Forces and potentials from energy bounds for ¹Σ⁺ and ³Σ⁺ in CHeH⁷⁺ (line with spacings R and 3R/2, R = 0.8 bohr)

Two electrons move in the continuum around fixed nuclei: H, He and C lie on a line in that order, with spacings R and 3R/2, where R = 0.8. In atomic units Ĥ = h₁ + h₂ + 1/r₁₂, with h = −∇²/2 − 1/r_H − 2/r_He − 6/r_C. Energies omit the nuclear repulsion, 2/0.8 + 12/1.2 + 6/2 = 15.5. The point group is C∞v, of whose rotations about the z axis only multiples of 45° are used to sort the states. In each of the sectors ¹Σ⁺ (totally symmetric) and ³Σ⁺, the levels are E₀ ≤ E₁ ≤ …, with each multiplet counted once. What does an enclosure of E₀ prove about the exact state?

Bounds are rounded outwards (lower ones and ρ down, upper ones up), and the factor 2λ + 2c − s is rounded up. Relative widths come from the printed numbers.

Certified lower bounds on the levels of h include −20.185 (1σ), −8.331 (2σ), −6.069 (3σ) and −5.676 (4σ). Their sums bound the levels of Ĥ, as the repulsion is positive. Bazley's projection, 1/r₁₂ ≥ (Q r₁₂ Q)⁻¹ with Q spanned by the pairs of 39 orbitals, restores part of it:

sector | some low configurations without repulsion | Bazley's E₀ ≥ | Bazley's E₁ ≥
¹Σ⁺ | (1σ)² −40.370, 1σ 2σ −28.516, 1σ 3σ −26.254 | −37.127 | −27.444
³Σ⁺ | 1σ 2σ −28.516, 1σ 3σ −26.254, 1σ 4σ −25.861 | −27.511 | −25.091

A normalized ψ of K correlated Gaussians has λ = ⟨Ĥ⟩ and r = (Ĥ − λ)ψ. Even with half its kinetic energy, h is certified to stay above −42. So with T the electrons' kinetic energy and any s > 0, Ĥ + c ≥ (T + s)/2 for c = 84 + s/2. Given ρ ≤ E₁ and μ ≥ ⟨r|(Ĥ + c)⁻¹|r⟩, the weighted Temple inequality bounds λ − E₀ by ε = μ(ρ + c)/(ρ − λ). Where Bazley's bound on E₀ is closer, ε is the distance to that. The part χ of ψ orthogonal to the exact state lies above ρ and has ⟨χ|Ĥ − E₀|χ⟩ ≤ ε, so ‖χ‖² ≤ b = ε/(ρ − λ) and ⟨χ|T|χ⟩ ≤ τ = 2ε + (2λ + 2c − s)b. By hydrogen's inequality ⟨χ|1/r|χ⟩ ≤ ‖χ‖‖∇χ‖, its 1/r₁₂ is at most √(bτ), and its Σ1/r over both electrons twice that. For an operator A ≥ 0, √⟨A⟩ obeys the triangle inequality, so the exact mean lies between the two values (√⟨ψ|A|ψ⟩ ± √⟨χ|A|χ⟩)², once the larger is divided by 1 − b. Each step is rounded outwards, with μ covering the rounding of λ, and each ± has one more unit in its last digit for the rounding of the root before it.

¹Σ⁺ has ρ = −27.444, s = 20 and c = 94. Some smaller bases give:

K | λ | μ | ε | b | τ | √(T in ψ) ± √τ | exact T
16 | −36.7512 | 0.00534 | 0.0382 | 0.00411 | 0.465 | 5.689 ± 0.683 | [25, 41]
32 | −36.75324 | 0.000395 | 0.00283 | 0.000304 | 0.0344 | 5.689 ± 0.187 | [30.2, 34.6]
64 | −36.753396 | 2.14×10⁻⁵ | 0.000153 | 1.65×10⁻⁵ | 0.00187 | 5.6886 ± 0.0434 | [31.86, 32.86]

At K = 128 (17 s), λ = −36.7534033 and μ = 2.19×10⁻⁶. Rounding up, ε = 0.0000157, b = 0.0000157/9.3094033 = 1.69×10⁻⁶, τ = 2·0.0000157 + 94.50·1.69×10⁻⁶ = 0.000192 and √(bτ) = 1.81×10⁻⁵.

A | mean in ψ | its root ± √(bound in χ) | exact mean | relative width
T | 32.36003 | 5.6886 ± 0.0140 | [32.20, 32.52] | 0.99%
1/r₁₂ | 3.434502 | 1.85324 ± 0.00427 | [3.418, 3.451] | 0.96%
Σ1/r_H | 1.004169 | 1.00208 ± 0.00603 | [0.992, 1.017] | 2.5%
Σ1/r_He | 1.678990 | 1.29576 ± 0.00603 | [1.663, 1.695] | 1.9%
Σ1/r_C | 11.364297 | 3.37110 ± 0.00603 | [11.323, 11.406] | 0.73%

³Σ⁺ has ρ = −25.091, s = 20 and c = 94. Some smaller bases give:

K | λ | μ | ε | b | τ | √(T in ψ) ± √τ | exact T
32 | −27.484 | 0.00727 | 0.027 | 0.0113 | 1.34 | 4.63 ± 1.17 | [11, 35]
64 | −27.4872 | 0.000730 | 0.0210 | 0.00877 | 1.04 | 4.63 ± 1.03 | [12, 33]
128 | −27.48748 | 7.01×10⁻⁵ | 0.00202 | 0.000843 | 0.0994 | 4.632 ± 0.317 | [18.6, 24.6]

At K = 256 (49 s), λ = −27.487506 and μ = 1.33×10⁻⁵. Rounding up, ε = 0.000383, b = 0.000383/2.396506 = 0.000160, τ = 2·0.000383 + 113.03·0.000160 = 0.0189 and √(bτ) = 0.00174.

A | mean in ψ | its root ± √(bound in χ) | exact mean | relative width
T | 21.4518 | 4.632 ± 0.139 | [20.1, 22.8] | 13%
1/r₁₂ | 0.96684 | 0.9833 ± 0.0419 | [0.88, 1.06] | 19%
Σ1/r_H | 1.54077 | 1.2413 ± 0.0591 | [1.39, 1.70] | 20%
Σ1/r_He | 3.03799 | 1.7430 ± 0.0591 | [2.83, 3.25] | 14%
Σ1/r_C | 7.04824 | 2.6549 ± 0.0591 | [6.73, 7.37] | 9.1%

The total energy E is E₀ ∈ [λ − ε, λ] plus the centres' own 15.5. The virial theorem gives the force on a uniform stretch, −R dE/dR = E + ⟨T⟩:

state | E | E + ⟨T⟩ | dE/dR | the frame tends to
¹Σ⁺ | [−21.2535, −21.2534] | [10.9465, 11.2666] | [−14.09, −13.68] | expand
³Σ⁺ | [−11.9879, −11.9875] | [8.1121, 10.8125] | [−13.6, −10.1] | expand

The exact means are ordered as follows.
T: ³Σ⁺ < ¹Σ⁺
1/r₁₂: ³Σ⁺ < ¹Σ⁺
Σ1/r_H: ¹Σ⁺ < ³Σ⁺
Σ1/r_He: ¹Σ⁺ < ³Σ⁺
Σ1/r_C: ³Σ⁺ < ¹Σ⁺